Raising a lower bound a few operators at a time: 6 electrons in 5 orbitals of diazomethane with its C–H5 bond stretched to 1.65 Å, with one electron removed

Diazomethane (CH₂N₂, SMILES C=[N+]=[N-], with its heavy atoms numbered from the left), with its C–H5 bond stretched from 1.07 to 1.65 Å. Bond lengths in Å: N2–N3 1.13; C–H4 1.07. We keep 6 electrons in 5 localized RHF/cc-pVDZ orbitals, and freeze the other 16. Filled in the mean field: 1 = σ(C–H4), 2 = π(N2–N3), 3 = σ(C–H5). Empty: 4 = σ*(C–H5), 5 = σ*(C–H4).

Let a_p and b_p remove an up and a down electron from orbital p, and E_pq = a_p†a_q + b_p†b_q. Then H = Σ h_pq E_pq + ½ Σ (pq|rs) (E_pq E_rs − δ_qr E_ps) is defined by these rounded integrals, with h_pq = h_qp and (pq|rs) = (qp|rs) = (rs|pq). Any others are set to zero. That can drop small repulsion integrals, apart from their mean field, which we add to h. With that and the rounding, this H is only a model of the active space. Energies are in millihartree.
h11 = −2576, h22 = −1956, h33 = −2140, h44 = −1795, h55 = −1623, h13 = −90, h14 = −14, h15 = −204, h34 = −291, h35 = −16, h45 = −34
(11|11) = 704, (11|22) = 222, (11|33) = 351, (11|44) = 371, (11|55) = 644, (22|22) = 578, (22|33) = 209, (22|44) = 211, (22|55) = 218, (33|33) = 526, (33|44) = 523, (33|55) = 347, (44|44) = 560, (44|55) = 368, (55|55) = 645
(12|12) = 4, (13|13) = 16, (14|14) = 20, (15|15) = 148, (23|23) = 2, (24|24) = 2, (25|25) = 2, (34|34) = 159, (35|35) = 17, (45|45) = 19
(11|13) = −6, (11|14) = −20, (11|15) = 21, (11|34) = 111, (11|35) = 34, (11|45) = −2, (22|13) = −6, (22|14) = −6, (22|15) = 26, (22|34) = 38, (22|35) = −9, (22|45) = −15, (33|13) = 30, (33|14) = 28, (33|15) = 69, (33|34) = 10, (33|35) = −13, (33|45) = −3, (44|13) = 25, (44|14) = 25, (44|15) = 82, (44|34) = 2, (44|35) = −14, (44|45) = −8, (55|13) = −8, (55|14) = −18, (55|15) = −6, (55|34) = 111, (55|35) = 30, (55|45) = −6
(12|25) = 2, (13|14) = 17, (13|15) = 21, (13|34) = 11, (13|35) = 5, (13|45) = 8, (14|15) = 10, (14|34) = 2, (14|35) = 6, (14|45) = 12, (15|34) = 40, (15|35) = −16, (15|45) = −15, (23|24) = 2, (34|35) = 4, (34|45) = −14, (35|45) = 14

Here we take one electron away, and keep the same orbitals and geometry.

E₀ is the lowest energy of this finite-basis H for N↑ = 3 up and N↓ = 2 down electrons. Write u_p = a_p†a_p and d_p = b_p†b_p for the occupations. ⟨H⟩ is linear in the moments, the expectation values of normal-ordered products, which make up the reduced density matrices (RDMs). As H is real, we can take the state to be real, so that a product and its adjoint have the same moment. Minimizing ⟨H⟩ over all values of the moments that meet a chosen set of necessary conditions is a semidefinite program, and gives a lower bound (the variational 2-RDM method, or bootstrap).

The N-representability conditions that we impose are:
- Sum rules: ⟨(N↑ − 3)X⟩ = ⟨(N↓ − 2)X⟩ = 0, where X is 1, a_p†a_q or b_p†b_q.
- Box bounds: a product of occupations has a moment between 0 and 1, and any other moment is within ±0.5.
- ⟨A†A⟩ ≥ 0 for each single operator A that is a product of one or two creators or annihilators.
- The square O†O has ⟨O†O⟩ ≥ 0 for every real combination O of the operators in a chosen basis, so that their moment matrix ⟨A†B⟩ is positive semidefinite. It has a block for each way of changing N↑ and N↓: a†a (with b†b and 1), a†b, b†a, aa, ba, bb, a†a†, a†b†, b†b†, a, b, a† and b†. Complete blocks give the P (pair), Q (hole pair) and G (particle–hole) conditions.

This H is small enough to diagonalize, so we do that first. To make a trial state, we take the main kets of the exact lowest state, and optimize and round their amplitudes. This trial state, which we don't normalize, gives an upper bound. In its kets, pq creates the singlet pair a_p†b_q† + a_q†b_p†, pp creates a_p†b_p†, and a lone p creates a_p†.
ψ = 200|11 22 3⟩ − 65|22 33 1⟩ − 14|22 55 3⟩ + 11|15 22 3⟩ + 9|14 22 3⟩ + 8|22 44 1⟩ − 5|15 22 4⟩ − 4|11 22 5⟩ + 4|22 33 4⟩ − 4|22 34 1⟩ + 3|22 33 5⟩ − 3|22 44 3⟩ − 2|22 45 3⟩ − |14 22 5⟩ + |22 34 5⟩
Its energy is U ≈ −7989.016, and its correlation energy, counted from the determinant of its most occupied natural orbitals, is 16.3. The orbitals hold 1.88, 2.00, 1.09, 0.01 and 0.02 electrons. By the gap we mean U minus the lower bound, and by a gain or loss a rise or fall of the lower bound. We also solve with complete blocks beforehand, and use that bound and E₀ to judge our progress and decide when to stop.

We start with the operators that come nearest to annihilating ψ, those whose ⟨A†A⟩ in ψ is under 0.2 times its average over all states with this number and spin:
Block a†a: all but the constant, u1, u2, u3, a4†a1, a4†a2, a4†a3, a5†a1, a5†a2, a5†a3, d1, b1†b2, b1†b3, d2, b3†b1, b3†b2, d3, b4†b1, b4†b2, b4†b3, b5†b1, b5†b2 and b5†b3
Block a†b: all but a4†b1, a4†b2, a4†b3, a5†b1, a5†b2 and a5†b3
Block b†a: b1†a4, b1†a5, b2†a1, b2†a2, b2†a3, b2†a4, b2†a5, b3†a4, b3†a5, b4†a4, b4†a5, b5†a4, b5†a5
Block aa: all but a2a1, a3a1 and a3a2
Block ba: all but b1a1, b2a1, b3a1, b1a2, b2a2, b3a2, b1a3, b2a3 and b3a3
Block bb: all but b2b1 and b3b2
Block a†a†: all but a4†a5†
Block a†b†: all but a4†b1†, a4†b3†, a4†b4†, a4†b5†, a5†b1†, a5†b3†, a5†b4† and a5†b5†
Block b†b†: b1†b2†, b1†b3†, b2†b3†, b2†b4†, b2†b5†
Block a: a4, a5
Block b: b4, b5
Block a†: a1†, a2†, a3†
Block b†: b1†, b2†
The bound is then −9143.

At each step we look for single operators or small groups that would rule out the current minimizer, and shortlist them, mainly by cheap estimates that use ψ. We try each candidate by solving again, and keep the one that raises the bound most per operator. Those that we show or work through are picked afterwards: the winner, and a sample that favours large gains and violations. Choices are made before rounding, and ties or very near ties are broken arbitrarily. Gains, losses and computed bounds follow from the rounded gaps, so a very small gain or loss shows as zero. Moments, matrix entries, weights and other diagnostics are each rounded from unrounded values, so they can disagree in the last digits, or show as zero when small. Numbers are computed in floating point unless they are called proved. Proved bounds are rounded outwards, and the windows between them come from the printed numbers, as do percentages. By the minimizer we mean the optimal moments, taken near their analytic centre if they aren't unique.

The dual solution is a certificate: it writes ⟨H⟩ as the bound plus nonnegative terms, such as weighted squares. A term's slack is its value in ψ, so the slacks add up to the gap and show where the bound, or ψ, falls short. In a tight certificate, an operator's square can therefore have a large weight only if the operator nearly annihilates ψ. A certificate's split into squares isn't unique, so squares that we quote in different places can come from different splits.

Step 1. The gap is 1154. We try 31 candidates, and show 10.
Terms with most slack, taking at most one from each block: 318(0.5 + ⟨a3†b3†b4a4⟩) has 155; 296(0.5 + ⟨a1†b1†b5a5⟩) has 130; 202(0.5 − ⟨d3a3†a4⟩) has 100.
(a) The minimizer has ⟨a3†b3†b5a5⟩ = −0.5 (0.00 in ψ; coefficient 34 in ⟨H⟩, counting every term with this moment), ⟨a3†b3†b4a4⟩ = −0.5 (−0.01 in ψ; coefficient 318 in ⟨H⟩), ⟨u3d3⟩ = 0.95, ⟨u4d4⟩ = 0.00, ⟨u5d5⟩ = 0.00 and ⟨a4†b4†b5a5⟩ = 0.00. For O = b4a4 + b5a5 + 0.8 b3a3,
⟨O†O⟩ = ⟨u4d4⟩ + ⟨u5d5⟩ + 0.64⟨u3d3⟩ + 2⟨a4†b4†b5a5⟩ + 1.6⟨a3†b3†b4a4⟩ + 1.6⟨a3†b3†b5a5⟩ = 0.00 + 0.00 + 0.61 + 0.00 − 0.80 − 0.80 = −0.99, against 0.05 in ψ.
Adding b3a3 would constrain ⟨a3†b3†b4a4⟩, ⟨d3a3†a4⟩, ⟨u3b3†b4⟩, ⟨d3a3†a5⟩ and 5 more, whose box-bound terms have slack 155 + 100 + 36 + 34 + 41 = 366. It gains 341.
(b) The minimizer has ⟨d2⟩ = 0.00 (1.00 in ψ), ⟨d2a1†a5⟩ = 0.5 (0.04 in ψ; coefficient 52 in ⟨H⟩), ⟨u5⟩ = 0.01 and ⟨u1u5⟩ = 0.00. For O = a1†a5 − d2,
⟨O†O⟩ = [⟨u5⟩ − ⟨u1u5⟩] + ⟨d2⟩ − 2⟨d2a1†a5⟩ = 0.01 + 0.00 − 1.00 = −0.99, against 0.93 in ψ.
Adding d2 would constrain ⟨d2b3†b4⟩, ⟨d2b1†b5⟩, ⟨d2a1†a5⟩, ⟨d2b1†b4⟩ and 2 more, whose box-bound terms have slack 57 + 36 + 19 + 16 + 25 = 153. It gains 200.
(c) The minimizer has ⟨u1b3†b4⟩ = 0.50 (0.02 in ψ; coefficient 222 in ⟨H⟩) and ⟨u1d3⟩ = 0.99 (0.09 in ψ). For A = a1†b3, B = a1†b4 and C = a5†b1,
⟨A†A⟩ = ⟨d3⟩ − ⟨u1d3⟩ = 0.00
⟨A†B⟩ = ⟨b3†b4⟩ − ⟨u1b3†b4⟩ = 0.00, ⟨B†B⟩ = ⟨d4⟩ − ⟨u1d4⟩ = 0.00
⟨A†C⟩ = −⟨a1†b1†b3a5⟩ = 0.5, ⟨B†C⟩ = −⟨a1†b1†b4a5⟩ = 0.5, ⟨C†C⟩ = ⟨d1⟩ − ⟨u5d1⟩ = 0.99
So O = A + B − 0.7C has ⟨O†O⟩ = −0.91, against 0.40 in ψ.
Adding a5†b1 would constrain ⟨a1†b1†b5a5⟩, ⟨d1a1†a5⟩, ⟨a1†b1†b3a5⟩, ⟨a3†b1†b5a5⟩ and 5 more, whose box-bound terms have slack 130 + 43 + 20 + 16 + 42 = 251. It gains 294.
Gains from other candidates: b1†b3 → 152; a4†b3 → 323; b1†a1 → 58; b1†a3, b3†a3 and b4†a3 → 347; b1a1 → 330; a4†b1† → 155; a4†b3† → 61.
We keep b3a3, which takes a pair from σ(C–H5).

In tables, O combines the new operators, and perhaps some already in the basis, so that its square has a negative average at the minimizer.

Step 2. The gap is 813. We try 31 candidates, and show 8.
Slack in each block or other part of the certificate, leaving out any that rounds to zero: box bounds 720, single operators 74, a†a 7, a†b 4, b†a 3, ba 4, a†b† 1.
The off-diagonal moments that lower the minimizer's energy most, relative to ψ, are ⟨b1†b5⟩ = 0.50 (0.04 in ψ; coefficient −408 in ⟨H⟩), ⟨a1†a5⟩ = 0.44 (0.04 in ψ; coefficient −408 in ⟨H⟩) and ⟨a1†b1†b5a5⟩ = −0.5 (−0.06 in ψ; coefficient 296 in ⟨H⟩).
The minimizer has ⟨a1†b1†b5a4⟩ = −0.5 (−0.01 in ψ; coefficient 20 in ⟨H⟩), ⟨b1†b5⟩ = 0.50 (0.04 in ψ; coefficient −408 in ⟨H⟩), ⟨u4⟩ = 0.09, ⟨d1⟩ = 1.00, ⟨d5⟩ = 0.00, ⟨u1u4⟩ = 0.09, ⟨d1d5⟩ = 0.00 and ⟨d5a1†a4⟩ = 0.00. For O = a1†a4 − d5 + 0.7 b5†b1,
⟨O†O⟩ = [⟨u4⟩ − ⟨u1u4⟩] + ⟨d5⟩ + 0.49[⟨d1⟩ − ⟨d1d5⟩] − 2⟨d5a1†a4⟩ + 1.4⟨a1†b1†b5a4⟩ − 1.4⟨b1†b5⟩ = 0.00 + 0.00 + 0.49 + 0.00 − 0.70 − 0.70 = −0.91, against 0.37 in ψ.
Adding b5†b1 would constrain ⟨a1†b1†b5a5⟩, ⟨a3†b1†b5a4⟩, ⟨a3†b1†b5a5⟩ and ⟨a1†b1†b5a4⟩, whose box-bound terms have slack 130 + 38 + 16 + 10 = 194. It gains 234.
Other candidates:
add | O | ⟨O†O⟩ | in ψ | gain
a5†a1 | b1†b4 + b1†b5 + 0.7 a5†a1 | −0.91 | 0.40 | 228
b3†b1 | b3†b1 − 0.8 b3†b5 + 0.7 a3†a5 | −1.4 | 0.83 | 132
a4†b3 | a1†b3 + a1†b5 − 0.8 a4†b3 | −1.0 | 0.05 | 43
a5†b1 | a5†b1 + 0.8 a1†b1 − 0.8 a1†b3 − 0.8 a3†b3 − 0.8 a3†b4 | −2.2 | 0.79 | 294
b1†a1 | b1†a1 + b1†a4 | −1.1 | 0.09 | 59
b1a1 | b1a1 + 0.8 b3a4 + 0.8 b4a4 + 0.8 b5a4 + 0.8 b3a5 | −2.2 | 0.81 | 327
b1a3 | b1a3 + b3a4 − b5a5 + 0.9 b4a4 | −2.0 | 0.86 | 153
We keep b1a1, which takes a pair from σ(C–H4).

Step 3. The gap is 486. We try 32 candidates, and show 9.
Slack by part: box bounds 385, single operators 80, a†a 3, a†b 3, b†a 2, ba 12, a†b† 1.
Terms with most slack: 63⟨u2d2⟩ has 63; the square of b2a2 with weight 63 has 63; 80(0.5 + ⟨a1†b3†b4a5⟩) has 40.
Off the diagonal, the energy is lowered most by ⟨a1†a5⟩ = 0.39 (0.04 in ψ; coefficient −408 in ⟨H⟩), ⟨a3†a4⟩ = 0.18 (0.00 in ψ; coefficient −582 in ⟨H⟩), ⟨d1a3†a4⟩ = −0.32 (0.00 in ψ; coefficient 222 in ⟨H⟩) and ⟨a3†b3†b4a4⟩ = −0.23 (−0.01 in ψ; coefficient 318 in ⟨H⟩).
The minimizer has ⟨a1†b3†b5a5⟩ = 0.5 (−0.02 in ψ; coefficient −32 in ⟨H⟩) and ⟨a1†b3†b4a5⟩ = −0.5 (0.00 in ψ; coefficient 80 in ⟨H⟩). For A = b3†b5, B = b3†b4 and C = a5†a1,
⟨A†A⟩ = ⟨d5⟩ − ⟨d3d5⟩ = 0.01
⟨A†B⟩ = ⟨b4†b5⟩ − ⟨d3b4†b5⟩ = 0.02, ⟨B†B⟩ = ⟨d4⟩ − ⟨d3d4⟩ = 0.08
⟨A†C⟩ = ⟨a1†b3†b5a5⟩ = 0.5, ⟨B†C⟩ = ⟨a1†b3†b4a5⟩ = −0.5, ⟨C†C⟩ = ⟨u1⟩ − ⟨u1u5⟩ = 0.97
So O = A − 0.8B − 0.7C has ⟨O†O⟩ = −0.76, against 0.51 in ψ.
Adding a5†a1 would constrain ⟨a1†b3†b4a5⟩, ⟨a1†a3†a5a4⟩ and ⟨a1†b3†b5a5⟩, whose box-bound terms have slack 40 + 33 + 17 = 90. It gains 99.
Other candidates:
add | O | ⟨O†O⟩ | in ψ | gain
a4†a3, b1†b3, d2 | a1†a5 + b1†b3 − d2 + 0.7 a4†a3 | −4.6 | 1.0 | 295
b1†b3 | a1†a4 + b1†b3 | −1.0 | 0.12 | 50
b1†a1 | b1†a1 + b1†a4 | −1.1 | 0.09 | 71
b3†a3 | b1†a4 − b3†a3 | −1.0 | 0.94 | 26
b5†a3 | b1†a4 − b1†a5 − 0.8 b5†a3 | −1.0 | 0.60 | 57
b3a1 | b3a1 + b5a4 + b1a5 + b4a5 | −2.1 | 0.11 | 121
b1a3 | b1a3 + 0.9 b5a4 + 0.9 b1a5 + 0.9 b4a5 | −1.8 | 0.82 | 92
a4†b1† | a1†b1† − a4†b1† | −1.1 | 0.10 | 58
We keep b3a1, which takes a pair from σ(C–H4) and σ(C–H5). The operator b3a1 − 0.3 b1a1 takes an electron from the combination of orbitals φ3 − 0.3φ1 (where φ_p is orbital p), which holds only 0.003 down electrons. So its square averages to only 0.00094 in ψ, against 0.094 for b3a1 alone. The new certificate has b3a1 in the square of b4a5 + 0.53 b1a5 − 0.52 b3a5 + 0.36 b3a1 − 0.27 b1a1 + …, with weight 110, and its cross terms with b3a1 supply all of the coefficient 80 of ⟨a1†b3†b4a5⟩ in ⟨H⟩.

Step 4. The gap is 365. We try 33 candidates, and show 8.
The minimizer has ⟨u2d2⟩ = 0 (1.00 in ψ), ⟨a2†b2†b1a5⟩ = −0.5 (0.00 in ψ; coefficient 4 in ⟨H⟩) and ⟨u5d1⟩ = 0.01. For O = b2a2 + b1a5,
⟨O†O⟩ = ⟨u2d2⟩ + ⟨u5d1⟩ + 2⟨a2†b2†b1a5⟩ = 0.00 + 0.01 − 1.00 = −0.99, against 1.0 in ψ.
Adding b2a2 would constrain ⟨a2†b2†b3a4⟩, ⟨a2†b2†b4a4⟩, ⟨a2†b2†b1a5⟩ and ⟨a2†b2†b5a5⟩, whose box-bound terms have slack 2 + 2 + 2 + 2 = 8. It gains 8.
Other candidates:
add | O | ⟨O†O⟩ | in ψ | gain
a4†a3, d2, b3†b1 | d2 − 0.9 b3†b1 − 0.8 a3†a4 − 0.3 a4†a3 | −2.5 | 1.3 | 217
a5†a1 | a3†a4 − 0.8 u5 + 0.6 a5†a1 | −0.40 | 0.30 | 39
d2 | a1†a5 − d2 | −0.91 | 0.93 | 69
b5†a3 | b1†a4 − 0.9 b1†a5 − 0.8 b5†a3 | −1.0 | 0.60 | 55
b1a3 | b1a3 + 0.9 b5a4 + 0.9 b4a5 − 0.9 b5a5 | −1.8 | 0.85 | 90
b2b1, b3b2 | b2b1 + b3b2 | −1.0 | 0.41 | 91
a5†b1† | a2†b2† + a5†b1† | −1.0 | 0.10 | 22
We keep b1a3, which takes a pair from σ(C–H4) and σ(C–H5). The new certificate has b1a3 in the square of b5a4 − 0.4 b5a5 + 0.36 b1a4 + 0.28 b1a3 + …, with weight 140, and its cross terms with b1a3 supply all of the coefficient 80 of ⟨a3†b1†b5a4⟩ in ⟨H⟩.

Step 5. The gap is 274.8. We try 29 candidates, and show 9.
Slack by part: box bounds 161, single operators 86, a†a 2, a†b 3, b†a 1, ba 21, a†b† 1.
Off the diagonal, the energy is lowered most by ⟨a3†a4⟩ = 0.21 (0.00 in ψ; coefficient −582 in ⟨H⟩), ⟨a1†a5⟩ = 0.30 (0.04 in ψ; coefficient −408 in ⟨H⟩) and ⟨b3†b4⟩ = 0.14 (0.02 in ψ; coefficient −582 in ⟨H⟩).
The minimizer has ⟨d3⟩ = 0.90 (0.09 in ψ), ⟨b1†b3⟩ = 0.48 (0.29 in ψ; coefficient −180 in ⟨H⟩) and ⟨d1⟩ = 0.97. For O = b1† + 0.9 b3†,
⟨O†O⟩ = [1 − ⟨d1⟩] + 0.81[1 − ⟨d3⟩] − 1.8⟨b1†b3⟩ = 0.03 + 0.08 − 0.86 = −0.75, against 0.32 in ψ.
Adding b3† gains 56.7.
Other candidates:
add | O | ⟨O†O⟩ | in ψ | gain
d2 | d2 − 0.7 a1†a5 − 0.7 a3†a4 | −1.3 | 0.95 | 100.1
a5†b2 | a2†b1 − a5†b2 | −1.0 | 1.0 | 29.6
a3a1 | a5a4 − 0.5 a3a1 | −0.27 | 0.23 | 36.1
b2a2 | b2a2 + b1a5 | −1.0 | 1.0 | 8.0
b2a3 | b2a3 − b2a4 | −1.0 | 1.0 | 38.4
b3b2 | b3b2 − b4b2 | −0.82 | 0.063 | 24.6
a4†a5† | a1†a3† − 0.5 a4†a5† | −0.27 | 0.23 | 36.9
a4†b1† | a3†b1† + a4†b1† | −0.59 | 0.10 | 34.7
We keep d2, which counts the down electrons in π(N2–N3).

Step 6. The gap is 174.7. We try 30 candidates, and show 9.
Terms with most slack: the square of d2 − 0.85 b3†b4 − 0.76 b4†b5 − 0.65 a3†a4 + … with weight 65 has 55; 68(0.5 − ⟨a1†a3†a5a4⟩) has 33; the square of b1†a3 with weight 147 has 15.
Off the diagonal, the energy is lowered most by ⟨a3†b3†b4a4⟩ = −0.18 (−0.01 in ψ; coefficient 318 in ⟨H⟩), ⟨d1a3†a4⟩ = −0.21 (0.00 in ψ; coefficient 222 in ⟨H⟩), ⟨b1†b3⟩ = 0.50 (0.29 in ψ; coefficient −180 in ⟨H⟩) and ⟨a1†a3†a5a4⟩ = 0.5 (0.02 in ψ; coefficient −68 in ⟨H⟩).
The minimizer has ⟨a2†b2†b1a5⟩ = −0.5 (0.00 in ψ; coefficient 4 in ⟨H⟩), ⟨u2⟩ = 0.98, ⟨u5⟩ = 0.03, ⟨u2d1⟩ = 0.97 and ⟨u5d2⟩ = 0.00. For O = b1†a2 − b2†a5,
⟨O†O⟩ = [⟨u2⟩ − ⟨u2d1⟩] + [⟨u5⟩ − ⟨u5d2⟩] + 2⟨a2†b2†b1a5⟩ = 0.01 + 0.03 − 1.00 = −0.96, against 0.11 in ψ.
Adding b1†a2 would constrain ⟨a2†b2†b1a5⟩, whose box-bound term has slack 2. It gains 1.9. The new minimizer satisfies this square mainly by moving ⟨a2†b2†b1a5⟩ from −0.5 to −0.01.
Other candidates:
add | O | ⟨O†O⟩ | in ψ | gain
a5†a1 | a3†a4 + 0.5 a5†a1 | −0.18 | 0.23 | 31.6
b1†b2, b3†b2 | b1†b2 + 0.9 b3†b2 | −0.83 | 0.32 | 67.1
b1†b3 | b1†b3 − 0.9 d2 | −0.84 | 0.39 | 71.7
a4†b2 | a2†b3 − 0.9 a4†b2 | −0.85 | 0.81 | 5.2
a3a1 | a5a4 − 0.5 a3a1 | −0.27 | 0.23 | 25.6
b2a2 | b2a2 + 0.7 b1a5 + 0.7 b5a5 | −1.3 | 1.0 | 8.0
a4†b3†, a5†b1†, a5†b3† | a5†b1† + 0.9 a5†b3† + 0.01 a4†b3† | −0.82 | 0.31 | 79.9
b3† | b1† + 0.9 b3† | −0.78 | 0.32 | 58.0
We keep b1†b3, which moves an electron from σ(C–H5) to σ(C–H4). To see why b1†b3 and d2 go together, note that b1†b3|22 33 1⟩ = −d2|11 22 3⟩. These kets have amplitudes −65 and 200 in ψ, so they cancel in b1†b3 − 0.33 d2. Its square averages to 0.014 in ψ, against 0.095 for b1†b3 alone. The new certificate has b1†b3 in the square of b1†b3 − 0.45 d2 + 0.33 b3†b4 − 0.28 b5†b4 + …, with weight 165.

Step 7. The gap is 103.0. We try 30 candidates, and show 8.
Off the diagonal, the energy is lowered most by ⟨a3†b3†b4a4⟩ = −0.18 (−0.01 in ψ; coefficient 318 in ⟨H⟩), ⟨d1a3†a4⟩ = −0.20 (0.00 in ψ; coefficient 222 in ⟨H⟩), ⟨a1†a3†a5a4⟩ = 0.5 (0.02 in ψ; coefficient −68 in ⟨H⟩) and ⟨a1†b1†b5a5⟩ = −0.14 (−0.06 in ψ; coefficient 296 in ⟨H⟩).
The minimizer has ⟨a2†b2†b1a5⟩ = −0.5 (0.00 in ψ; coefficient 4 in ⟨H⟩), ⟨d2⟩ = 0.17 (1.00 in ψ), ⟨d1⟩ = 0.96, ⟨u2d1⟩ = 0.95 and ⟨u5d2⟩ = 0.00. For O = a2†b1 − 0.8 a5†b2,
⟨O†O⟩ = [⟨d1⟩ − ⟨u2d1⟩] + 0.64[⟨d2⟩ − ⟨u5d2⟩] + 1.6⟨a2†b2†b1a5⟩ = 0.01 + 0.11 − 0.80 = −0.68, against 0.63 in ψ.
Adding a5†b2 gains 4.4.
Other candidates:
add | O | ⟨O†O⟩ | in ψ | gain
a4†a3 | a1†a5 + 0.5 a4†a3 | −0.25 | 0.24 | 40.2
a5†a1 | a3†a4 + 0.5 a5†a1 | −0.18 | 0.23 | 34.6
b1†b2 | a2†a5 + b1†b2 | −1.0 | 0.11 | 2.0
a4†b2 | a2†b3 − 0.9 a4†b2 | −0.78 | 0.81 | 6.3
a3a1 | a5a4 − 0.5 a3a1 | −0.27 | 0.23 | 25.0
b2a2 | b2a2 + 0.8 b1a5 + 0.8 b5a5 | −1.4 | 1.0 | 8.0
a4†a5† | a1†a3† − 0.5 a4†a5† | −0.28 | 0.23 | 26.0
We keep a4†a3, which moves an electron from σ(C–H5) to σ*(C–H5).

Step 8. The gap is 62.8. We try 30 candidates.
Off the diagonal, the energy is lowered most by ⟨d1a3†a4⟩ = −0.20 (0.00 in ψ; coefficient 222 in ⟨H⟩), ⟨a3†b3†b4a4⟩ = −0.14 (−0.01 in ψ; coefficient 318 in ⟨H⟩) and ⟨a1†b1†b5a5⟩ = −0.14 (−0.06 in ψ; coefficient 296 in ⟨H⟩).
As a check, we then solve for each operator not yet in block a†a, with these gains: the constant → 0.3; u1 → 0.3; u2 → 0.2; u3 → 0.4; a4†a1 → 2.4; a4†a2 → 1.5; a5†a1 → 11.0; a5†a2 → 1.6; a5†a3 → 0.9; d1 → 3.8; b1†b2 → 2.0; b3†b1 → 1.2; b3†b2 → 1.9; d3 → 2.1; b4†b1 → 0.7; b4†b2 → 1.9; b4†b3 → 8.6; b5†b1 → 7.5; b5†b2 → 1.9; b5†b3 → 1.2.
And for each not yet in block b†a: b1†a1 → 3.9; b1†a2 → 1.8; b1†a3 → 14.8; b3†a1 → 2.9; b3†a2 → 1.5; b3†a3 → 1.9; b4†a1 → 0.7; b4†a2 → 0.9; b4†a3 → 0.4; b5†a1 → 0.6; b5†a2 → 1.3; b5†a3 → 0.0.
And for each not yet in block a†b†: a4†b1† → 17.2; a4†b3† → 8.6; a4†b4† → 5.5; a4†b5† → 0.1; a5†b1† → 7.5; a5†b3† → 1.8; a5†b4† → 0.3; a5†b5† → 7.9.
The best of these is also the best of our candidates. We keep a4†b1†, which puts a pair into σ(C–H4) and σ*(C–H5). The new certificate has a4†b1† in the square of a4†b1† + a3†b1† − 0.76 a1†b1† + 0.27 a3†b3† + …, with weight 59, and its cross terms with a4†b1† supply 118 of the coefficient 222 of ⟨d1a3†a4⟩ in ⟨H⟩.

If a square averages to −v at the minimizer, forcing it up to zero should raise the bound by about kv²/2, where k is its stiffness. A new operator often gains more than that, since it allows other squares too. One extra solve gives the stiffness of every square: 1/k = gᵀ(∇²Φ)⁻¹g, where g is the gradient of that average with respect to the independent moments, and Φ = −μ Σ log det is the interior-point solver's barrier, summed over the blocks and scalar inequalities, at the central path's point with μ = gap/200. These estimates can be a poor guide, so we leave them out at steps where box bounds account for much of the gap.

Step 9. The gap is 45.6. We try 30 candidates, and show 7.
Terms with most slack: the square of b3†b4 + 0.84 b1†b5 + 0.82 a1†a5 + 0.67 b1†b3 + … with weight 112 has 13; the square of b5a5 + 0.24 b4a5 + 0.21 b1a1 + 0.2 b3a5 + … with weight 559 has 8.
Off the diagonal, the energy is lowered most by ⟨a3†b3†b4a4⟩ = −0.14 (−0.01 in ψ; coefficient 318 in ⟨H⟩), ⟨a1†b1†b5a5⟩ = −0.14 (−0.06 in ψ; coefficient 296 in ⟨H⟩), ⟨d1a3†a4⟩ = −0.05 (0.00 in ψ; coefficient 222 in ⟨H⟩) and ⟨u3b1†b3⟩ = 0.13 (0.29 in ψ; coefficient 60 in ⟨H⟩).
The minimizer has ⟨a3†b3†b4a4⟩ = −0.14 (−0.01 in ψ; coefficient 318 in ⟨H⟩) and ⟨a1†b3†b4a5⟩ = −0.10 (0.00 in ψ; coefficient 80 in ⟨H⟩). For A = a3†a4, B = a1†a5, C = b1†b5 and D = b4†b3,
⟨A†A⟩ = ⟨u4⟩ − ⟨u3u4⟩ = 0.039
⟨A†B⟩ = −⟨a1†a4†a5a3⟩ = −0.012, ⟨B†B⟩ = ⟨u5⟩ − ⟨u1u5⟩ = 0.029
⟨A†C⟩ = ⟨a3†b5†b1a4⟩ = −0.002, ⟨B†C⟩ = ⟨a1†b5†b1a5⟩ = 0.001, ⟨C†C⟩ = ⟨d5⟩ − ⟨d1d5⟩ = 0.02
⟨A†D⟩ = ⟨a3†b3†b4a4⟩ = −0.139, ⟨B†D⟩ = ⟨a1†b3†b4a5⟩ = −0.098, ⟨C†D⟩ = −⟨b1†b3†b5b4⟩ = −0.10, ⟨D†D⟩ = ⟨d3⟩ − ⟨d3d4⟩ = 0.66
So O = A + 0.9B + 0.7C + 0.4D has ⟨O†O⟩ = −0.083, against 0.025 in ψ.
Adding b4†b3 would give the enlarged matrix the lowest eigenvalue −0.046, whose eigenvector's square has stiffness 4500, which suggests a gain of 4.8. It gains 6.9.
Other candidates:
add | lowest eigenvector of the enlarged matrix | eigenvalue −v | eigenvector's square in ψ | k | kv²/2 | gain
a4†a2 | 0.8 b2†b4 + 0.5 a4†a2 + 0.3 b2†b3 + 0.05 a2†a4 + … | −0.24 | 0.22 | 110 | 3.2 | 1.6
a5†a1 | 0.6 b1†b5 + 0.5 b3†b4 + 0.3 b1†b3 + 0.2 a5†a1 + … | −0.037 | 0.038 | 8600 | 5.9 | 10.3
a4†b2 | 0.6 a4†b2 − 0.6 a2†b3 − 0.6 a2†b4 + 0.04 a1†b2 + … | −0.56 | 0.38 | 78 | 12 | 4.4
b2a2 | 0.6 b2a2 + 0.4 b1a5 + 0.4 b3a4 + 0.4 b4a4 + … | −0.84 | 0.42 | 76 | 27 | 8.0
a5†b1† | 0.7 a2†b2† + 0.7 a5†b1† + 0.1 a3†b1† − 0.06 a1†b1† + … | −0.49 | 0.049 | 81 | 10 | 6.8
b1†b4†, b3†b5†, b4†b5† | 0.9 b1†b3† + 0.3 b1†b4† − 0.1 b3†b5† − 0.1 b4†b5† | −0.0068 | 0.019 | 5100 | 0.1 | 0.3
We keep a5†a1, which moves an electron from σ(C–H4) to σ*(C–H4). The new certificate has a5†a1 in the square of b1†b5 + 0.5 b3†b4 + 0.46 a1†a5 + 0.19 a5†a1 + …, with weight 291, and its cross terms with a5†a1 supply 108 of the coefficient 296 of ⟨a1†b1†b5a5⟩ in ⟨H⟩.

Step 10. The gap is 35.3. We try 30 candidates, and show 9.
add | eigenvector | −v | in ψ | k | kv²/2 | gain
a4†a1 | 0.6 b1†b3 − 0.5 a3†a5 + 0.3 b1†b5 + 0.1 a4†a1 + … | −0.019 | 0.020 | 5200 | 0.9 | 2.8
a4†a2 | 0.8 b2†b4 + 0.5 a4†a2 + 0.3 b2†b3 + 0.05 a2†a4 + … | −0.24 | 0.22 | 130 | 3.7 | 1.6
b3†b2 | 0.8 a2†a4 + 0.6 b3†b2 + 0.04 b2†b3 + … | −0.35 | 0.30 | 100 | 6.1 | 2.0
b3†b2, b4†b2 | 0.8 a2†a4 + 0.4 b3†b2 + 0.4 b4†b2 + 0.03 b2†b3 + … | −0.55 | 0.35 | 96 | 15 | 3.9
b5†b2 | 0.8 a2†a5 + 0.6 b5†b2 + 0.03 b2†b1 + … | −0.33 | 0.31 | 110 | 6.0 | 2.0
a4†b2 | 0.6 a4†b2 − 0.6 a2†b3 − 0.6 a2†b4 + 0.04 a1†b2 + … | −0.53 | 0.36 | 99 | 14 | 4.5
b5†a2 | 0.9 b2†a5 − 0.4 b5†a2 − 0.06 b2†a4 + 0.03 b2†a1 | −0.19 | 0.15 | 150 | 2.7 | 1.5
b2a2 | 0.6 b2a2 + 0.4 b1a5 + 0.4 b3a4 + 0.4 b5a5 + … | −0.81 | 0.40 | 93 | 31 | 8.0
a5†b1† | 0.7 a2†b2† + 0.7 a5†b1† + 0.1 a3†b1† − 0.04 a1†b1† + … | −0.48 | 0.048 | 100 | 12 | 5.1
We keep b2a2, which takes a pair from π(N2–N3).

Step 11. The gap is 27.31. We try 31 candidates, and show 11.
Slack by part: box bounds 0.2, single operators 0.2, a†a 13.9, a†b 2.0, b†a 0.7, ba 4.7, bb 0.4, a†a† 0.1, a†b† 5.1.
(a) The minimizer has ⟨a3†b3†b4a4⟩ = −0.13 (−0.01 in ψ; coefficient 318 in ⟨H⟩) and ⟨b1†b3†b5b4⟩ = 0.07 (0.00 in ψ; coefficient −68 in ⟨H⟩). For A = b1†b5, B = a3†a4, C = b4†b3 and D = a5†a1,
⟨A†A⟩ = ⟨d5⟩ − ⟨d1d5⟩ = 0.021
⟨A†B⟩ = ⟨a3†b5†b1a4⟩ = 0.002, ⟨B†B⟩ = ⟨u4⟩ − ⟨u3u4⟩ = 0.037
⟨A†C⟩ = −⟨b1†b3†b5b4⟩ = −0.070, ⟨B†C⟩ = ⟨a3†b3†b4a4⟩ = −0.133, ⟨C†C⟩ = ⟨d3⟩ − ⟨d3d4⟩ = 0.61
⟨A†D⟩ = ⟨a1†b1†b5a5⟩ = −0.119, ⟨B†D⟩ = −⟨a1†a3†a5a4⟩ = −0.079, ⟨C†D⟩ = ⟨a1†b4†b3a5⟩ = 0.00, ⟨D†D⟩ = ⟨u1⟩ − ⟨u1u5⟩ = 0.97
So O = A + 0.9B + 0.3C + 0.2D has ⟨O†O⟩ = −0.042, against 0.022 in ψ.
Adding b4†b3 would give eigenvalue −0.029 and stiffness 8900, so we expect 3.7. It gains 5.27.
(b) The minimizer has ⟨d1⟩ = 0.919 (0.892 in ψ), ⟨a1†b1†b5a5⟩ = −0.119 (−0.06 in ψ; coefficient 296 in ⟨H⟩), ⟨u1⟩ = 0.978, ⟨u5⟩ = 0.02, ⟨d5⟩ = 0.02, ⟨u1d1⟩ = 0.898 and ⟨u5d5⟩ = 0.02. For O = a1†b1† + 0.1 a5†b5†,
⟨O†O⟩ = [1 − ⟨u1⟩ − ⟨d1⟩ + ⟨u1d1⟩] + 0.01[1 − ⟨u5⟩ − ⟨d5⟩ + ⟨u5d5⟩] + 0.2⟨a1†b1†b5a5⟩ = 0.0010 + 0.0098 − 0.0238 = −0.0130, against 0.0029 in ψ.
Adding a5†b5† would give eigenvalue −0.014 and stiffness 41000, so we expect 4.0. It gains 3.82.
Gains from other candidates: u3 and d1 → 8.52; a4†a1 → 2.75; d1, b3†b1 and d3 → 11.55; a4†b1 → 1.96; a4†b1 and a5†b1 → 3.50; b1†a3 → 2.10; b1†a3 and b3†a3 → 6.45; b3†a3 → 0.68; a4†b3† → 4.28.
We keep b4†b3, which moves an electron from σ(C–H5) to σ*(C–H5). Note that a3†a4|22 44 1⟩ = b4†b3|22 33 1⟩. These kets have amplitudes 8 and −65 in ψ, so they cancel in a3†a4 + 0.12 b4†b3. Its square averages to 0.0013 in ψ, against 0.0027 for a3†a4 alone. The new certificate has b4†b3 in the square of b1†b5 + 0.66 a3†a4 + 0.41 a1†a4 + 0.19 b4†b3 + …, with weight 157, and its cross terms with b4†b3 supply −61 of the coefficient −68 of ⟨b1†b3†b5b4⟩ in ⟨H⟩.

Steps 12 to 18, showing only what we keep:
step | gap | add | O | ⟨O†O⟩ | in ψ | gain
12 | 22.04 | u3, d1 | a3†a5 + 0.6 d1 − 0.5 u3 | −0.043 | 0.033 | 9.50
13 | 12.54 | b3†b1 | a3†a5 − 0.8 u3 + 0.8 d1 + 0.3 b3†b1 | −0.047 | 0.012 | 3.45
14 | 9.09 | b5†b1 | a1†a5 + 0.9 a3†a4 + 0.2 b4†b3 + 0.2 b5†b1 | −0.0092 | 0.014 | 3.33
15 | 5.76 | a5†b5† | a1†b1† + 0.1 a5†b5† | −0.0049 | 0.0029 | 1.43
16 | 4.33 | u2 | u2 − d1 − 0.9 d5 − 0.7 b4†b5 − 0.3 b3†b1 | −0.0045 | 0.0051 | 0.59
17 | 3.74 | a4†a1 | (no short one found with round coefficients and a sizeable violation) | – | – | 0.40
18 | 3.34 | a5†b1† | a1†b1† + 0.2 a1†b3† − 0.1 a4†b1† − 0.1 a5†b1† + 0.07 a5†b5† | −0.00062 | 0.00043 | 0.21

With 19 operators added, the bound is −7992.15 and the gap is 3.13. We stop here to keep the program small.

To judge what completing one block would gain, we can add up kv²/2 over the negative eigenvectors that it would have at the last minimizer:
block | lowest eigenvalue | Σ kv²/2 | gain
a†a | −0.013 | 0.33 | 0.83
a†b | −0.0078 | 0.20 | 0.52
b†a | −0.0043 | 0.13 | 0.28
aa | −0.00032 | 0.01 | 0.03
ba | −0.00037 | <0.01 | 0.01
bb | −0.0017 | 0.04 | 0.06
a†a† | −0.00039 | 0.02 | 0.05
a†b† | −0.014 | 0.14 | 0.63
b†b† | 0.0002 | 0 | 0.00
Completing every block, which gives all of P, Q and G, would leave a gap of 1.508. Adding the T1 and T2 conditions as well, ⟨O†O + OO†⟩ ≥ 0 for every cubic O, would leave 0.230.

To see which of the first 17 choices still matter, we take each out of the final basis in turn:
operators | gain when added | loss if removed now
b3a3 | 341 | 9.37
b1a1 | 327 | 3.65
b3a1 | 121 | 2.05
b1a3 | 90 | 6.36
d2 | 100.1 | 13.25
b1†b3 | 71.7 | 1.87
a4†a3 | 40.2 | 3.26
a4†b1† | 17.2 | 0.62
a5†a1 | 10.3 | 2.94
b2a2 | 8.0 | 3.90
b4†b3 | 5.27 | 4.05
u3, d1 | 9.50 | 5.72
b3†b1 | 3.45 | 2.71
b5†b1 | 3.33 | 1.74
a5†b5† | 1.43 | 1.13
u2 | 0.59 | 0.52
a4†a1 | 0.40 | 0.43

The sum-of-squares certificate for the conditions that we chose, rounded to rational numbers and verified in exact arithmetic, proves E₀ ≥ −7992.15. These are some of its main squares:
weight | operator | slack
471 | b5a5 − 0.24 b5a1 − 0.16 b1a5 − 0.13 b5a4 + … | 0.09
424 | b4a4 + 0.25 b3a3 − 0.25 b4a3 − 0.23 b3a4 + … | 0.05
383 | b1†b5 + 0.75 a1†a5 + 0.25 b1†b4 + 0.2 b3†b4 + … | 0.42
373 | a1†b1† + 0.22 a1†b3† − 0.14 a4†b1† + 0.09 a1†b5† + … | 0.24
254 | d5 + 0.85 d1 − 0.52 u3 + 0.41 b4†b5 + … | 0.50
51 | a1†a5 − 0.68 u4 − 0.55 b1†b3 + 0.54 a4†a5 + … | 0.08
Since b5a5 takes an electron from the nearly empty σ*(C–H4), it nearly annihilates ψ, and its square averages to only 0.0043 there.

With the trial state, we have proved −7992.15 ≤ E₀ ≤ −7989.01, a window of 3.14, or 19% of ψ's correlation energy. Our earlier diagonalization gave E₀ ≈ −7989.25, so the lower bound is off by 2.90 and the upper by 0.24.